An image state outside a dielectric

The image charge is 0.5, and its plane lies β = 0.25 behind the wall, so v = 0.125/(z + 0.25). In atomic units H = −½ d²/dz² + V on the continuum z > 0, with a hard wall at 0 and V = −v. Enclose E, the third level.

Bounds are rounded outwards (lower ones down, upper ones up), and coefficients so as to lower each tangent and raise the parabola. Gaps and percentages come from the printed numbers.

Near 0, v ≈ 0.5 − 2z, and far out v ≈ 0.125/z − 0.03125/z². Since V ≥ −0.125/z, the Coulomb level with two nodes, n = 3, gives E ≥ −0.125²/(2·3²) = −1/1152. V is convex in 1/z, so it lies above its tangent at z = 74, −0.000006 − 0.1242/z. Hence E ≥ −0.000006 − 0.1242²/(2·3²) ≥ −0.000863. V is concave in z², so it lies below the parabola −0.00078 + 0.000000004512z² that touches at z = 240. Its frequency is ω = √0.000000009024, so E ≤ −0.00078 + 5.5ω ≤ −0.000257.

Some values, each from the unrounded v:
z | z·v | V | tangent | parabola
3 | 0.115 | −0.0385 | −0.0414 | −7.80e-4
10 | 0.122 | −0.0122 | −0.0124 | −7.80e-4
30 | 0.124 | −0.00413 | −0.00415 | −7.76e-4
60 | 0.124 | −0.00207 | −0.00208 | −7.64e-4
80 | 0.125 | −0.00156 | −0.00156 | −7.51e-4
100 | 0.125 | −0.00125 | −0.00125 | −7.35e-4
200 | 0.125 | −6.24e-4 | −6.27e-4 | −6.00e-4
300 | 0.125 | −4.16e-4 | −4.20e-4 | −3.74e-4
600 | 0.125 | −2.08e-4 | −2.13e-4 | 8.44e-4

Temple's E ≥ ⟨H⟩ − variance/(ρ − ⟨H⟩) needs a floor ρ under all but three levels. The tangent at z = 130, with n = 4, gives −0.0000019 − 0.1246²/(2·4²) ≥ −0.0004871. That is used as ρ.

Lehmann's and Ritz's bounds from z (1 + αz)exp(−αz), with a geometric sequence of α chosen afresh in each row. The moments (uncertified) are Ritz's, and the variance is that of the mixture with the highest Temple bound. Gaps are relative to the binding at the best upper bound.
functions | first α | ratio | ⟨z⟩ | ⟨v⟩ | variance | lower | upper | gap/binding | seconds, given the α
3 | 0.024 | 1.3 | 185 | 7.92e-4 | 4.6e-8 | −0.00093 | −0.00062 | 0.37 | 0.01
4 | 0.02 | 1.5 | 122 | 0.00133 | 3.1e-8 | −0.000876 | −0.000784 | 0.11 | 0.02
5 | 0.02 | 1.5 | 113 | 0.00160 | 3.0e-8 | −0.000873 | −0.000821 | 0.062 | 0.02
7 | 0.02 | 1.5 | 112 | 0.00164 | 3.0e-8 | −0.000873 | −0.000837 | 0.043 | 0.1
10 | 0.006 | 2 | 119 | 0.00154 | 7.2e-9 | −0.0008402 | −0.0008322 | 0.0095 | 0.03
14 | 0.02 | 1.5 | 112 | 0.00165 | 7.0e-10 | −0.00083915 | −0.00083854 | 7.3e-4 | 0.04
19 | 0.03 | 1.3 | 112 | 0.00165 | 3.7e-11 | −0.000838813 | −0.000838771 | 5.0e-5 | 0.05

So −0.000838813 ≤ E ≤ −0.000838771. Half of the variance comes from z < 77 with three functions, and from z < 190 with 19. Relative to the binding energy, the earlier lower bounds fall short of the best upper one by 3.5% (Coulomb) and 2.9% (tangent). The state is bound by about 22.8 meV, 5.9 nm above the wall on average.

Varying β:
β | tangent | parabola | lower | upper
0.0875 | −0.000868 | −0.000257 | −0.0008575 | −0.0008551
0.175 | −0.000866 | −0.000257 | −0.00084722 | −0.00084633
0.25 | −0.000863 | −0.000257 | −0.00083882 | −0.00083877
0.35 | −0.000861 | −0.000256 | −0.00082951 | −0.00082901
0.7 | −0.000853 | −0.000256 | −0.00080096 | −0.00080090